Three lower bounds compared for a sextic potential in three dimensions

(a) A particle in three dimensions has H = −∇² + V with V = r⁶ + r⁴ − r²/4 (ħ²/2m = 1). E₀ is its lowest energy. Bound E₀ by a solvable potential, by a factorization and by Temple's inequality.
(b) E₀ is its lowest energy with angular momentum ℓ = 1. The rest is as in (a).

Bounds are rounded outwards (lower ones down, upper ones up). Gaps, percentages and ratios of misses come from the rounded numbers as printed.

(a) The ground state has no node, so work among radial states. Here ∇²ψ = ψ″ + 2ψ′/r, with weight r².

The harmonic potential V₀ = 4r² has levels eₙ = 2(4n + 3). Since
  V − V₀ + 7/3 = r⁶ + r⁴ − 17r²/4 + 7/3 = r²(r² − 1)² + 3(r² − 7/8)² + 7/192 ≥ 0
min–max gives E₀ ≥ 6 − 7/3 = 11/3.

For real W(r), integrating ‖ψ′ + Wψ‖² by parts gives H = A†A + U, with A = d/dr + W and U = V + div W − W², where div W = W′ + 2W/r (it is enough to treat ψ that vanish near r = 0). As A†A ≥ 0, E₀ ≥ inf U, and a number lies under U if the difference can be written with no negative term. With W = br³ + ar, U = (1 − b²)r⁶ + (1 − 2ab)r⁴ + (−a² + 5b − 1/4)r² + 3a, and inf U is largest near a = 1.59 and b = 0.680. For W = 2r³/3 + 19r/12,
  div W = 10r²/3 + 19/4 and W² = 4r⁶/9 + 19r⁴/9 + 361r²/144
  U = 5r⁶/9 − 10r⁴/9 + 83r²/144 + 19/4
  U − 19/4 = 5r⁶/9 − 10r⁴/9 + 83r²/144 = (5/9)r²(r² − 1)² + r²/48 ≥ 0
so E₀ ≥ 19/4 = 4.75.

Let E₁ be the next level in this sector. The harmonic potential V₀ = 9r² has levels eₙ = 3(4n + 3). Since
  V − V₀ + 67/8 = r⁶ + r⁴ − 37r²/4 + 67/8 = r²(r² − 3/2)² + 4(r² − 23/16)² + 7/64 ≥ 0
min–max gives E₁ ≥ 21 − 67/8 = 101/8. If E₁ ≥ ρ, then (H − E₀)(H − ρ) ≥ 0, so a state of mean energy η < ρ and variance σ² gives Temple's bounds η − σ²/(ρ − η) ≤ E₀ ≤ η.

For ψ = φ = e^(−3r²/2), (H − 9)ψ = (r⁶ + r⁴ − 37r²/4)φ. Averaging over the normalized φ², ⟨rⁿ⁺²⟩/⟨rⁿ⟩ = (n + 3)/6, so ⟨r²⟩ = 1/2, ⟨r⁴⟩ = 5/12, ⟨r⁶⟩ = 35/72, ⟨r⁸⟩ = 35/48, ⟨r¹⁰⟩ = 385/288 and ⟨r¹²⟩ = 5005/1728. Then
  (ψ, (H − 9)ψ) = ⟨r⁶ + r⁴ − 37r²/4⟩ = 35/72 + 5/12 − 37/8 = −67/18
  ‖(H − 9)ψ‖² = ⟨r¹² + 2r¹⁰ − 35r⁸/2 − 37r⁶/2 + 1369r⁴/16⟩ = 5005/1728 + 385/144 − 1225/96 − 1295/144 + 6845/192 = 4205/216
so η = 9 − 67/18 = 95/18 and σ² = 4205/216 − (67/18)² = 3637/648. Thus E₀ ≥ 95/18 − (3637/648)/(101/8 − 95/18) = 14327/3174 > 4.51.

So 4.75 ≤ E₀ ≤ 5.28, a gap of 11% of the zero-point energy (4.89). Numerically (uncertified) E₀ ≈ 4.873. On the same scale the lower bounds 3.66, 4.75 and 4.51 miss it by 25%, 2.5% and 7.4%, and the upper by 8.3%. Here the factorization comes 0.363/0.123 ≈ 3.0 times closer than Temple's inequality.

(b) Writing ψ = rYf(r), with Y a spherical harmonic, makes f a radial function in 5 dimensions, with ∇²f = f″ + 4f′/r and weight r⁴.

The harmonic potential V₀ = 25r²/4 has levels eₙ = (5/2)(4n + 5). Since
  V − V₀ + 75/16 = r⁶ + r⁴ − 13r²/2 + 75/16 = r²(r² − 1)² + 3(r² − 5/4)² ≥ 0
min–max gives E₀ ≥ 25/2 − 75/16 = 125/16.

For real W(r), integrating ‖f′ + Wf‖² by parts gives H = A†A + U, with A = d/dr + W and U = V + div W − W², where div W = W′ + 4W/r (it is enough to treat f that vanish near r = 0). With W = br³ + ar, U = (1 − b²)r⁶ + (1 − 2ab)r⁴ + (−a² + 7b − 1/4)r² + 5a, and inf U is largest near a = 1.85 and b = 0.661. For W = 13r³/20 + 37r/20,
  div W = 91r²/20 + 37/4 and W² = 169r⁶/400 + 481r⁴/200 + 1369r²/400
  U = 231r⁶/400 − 281r⁴/200 + 351r²/400 + 37/4
  U − 37/4 = 231r⁶/400 − 281r⁴/200 + 351r²/400 = (231/400)r²(r² − 281/231)² + 53r²/2310 ≥ 0
so E₀ ≥ 37/4 = 9.25.

The harmonic potential V₀ = 9r² has levels eₙ = 3(4n + 5). Since
  V − V₀ + 69/8 = r⁶ + r⁴ − 37r²/4 + 69/8 = (r² − 3/2)²(r² + 23/6) + r⁴/6 ≥ 0
min–max gives E₁ ≥ 27 − 69/8 = 147/8.

For f = φ = e^(−3r²/2), (H − 15)f = (r⁶ + r⁴ − 37r²/4)φ. Averaging over the normalized φ², ⟨rⁿ⁺²⟩/⟨rⁿ⟩ = (n + 5)/6, so ⟨r²⟩ = 5/6, ⟨r⁴⟩ = 35/36, ⟨r⁶⟩ = 35/24, ⟨r⁸⟩ = 385/144, ⟨r¹⁰⟩ = 5005/864 and ⟨r¹²⟩ = 25025/1728. Then
  (f, (H − 15)f) = ⟨r⁶ + r⁴ − 37r²/4⟩ = 35/24 + 35/36 − 185/24 = −95/18
  ‖(H − 15)f‖² = ⟨r¹² + 2r¹⁰ − 35r⁸/2 − 37r⁶/2 + 1369r⁴/16⟩ = 25025/1728 + 5005/432 − 13475/288 − 1295/48 + 47915/576 = 2555/72
so η = 15 − 95/18 = 175/18 and σ² = 2555/72 − (95/18)² = 4945/648. Thus E₀ ≥ 175/18 − (4945/648)/(147/8 − 175/18) = 11015/1246 > 8.84.

So 9.25 ≤ E₀ ≤ 9.73, a gap of 5.1% of the height above the bottom of the well (9.46). Numerically (uncertified) E₀ ≈ 9.443. On the same scale the lower bounds 7.81, 9.25 and 8.84 miss it by 17%, 2.0% and 6.4%, and the upper by 3.0%. Here the factorization comes 0.603/0.193 ≈ 3.1 times closer than Temple's inequality.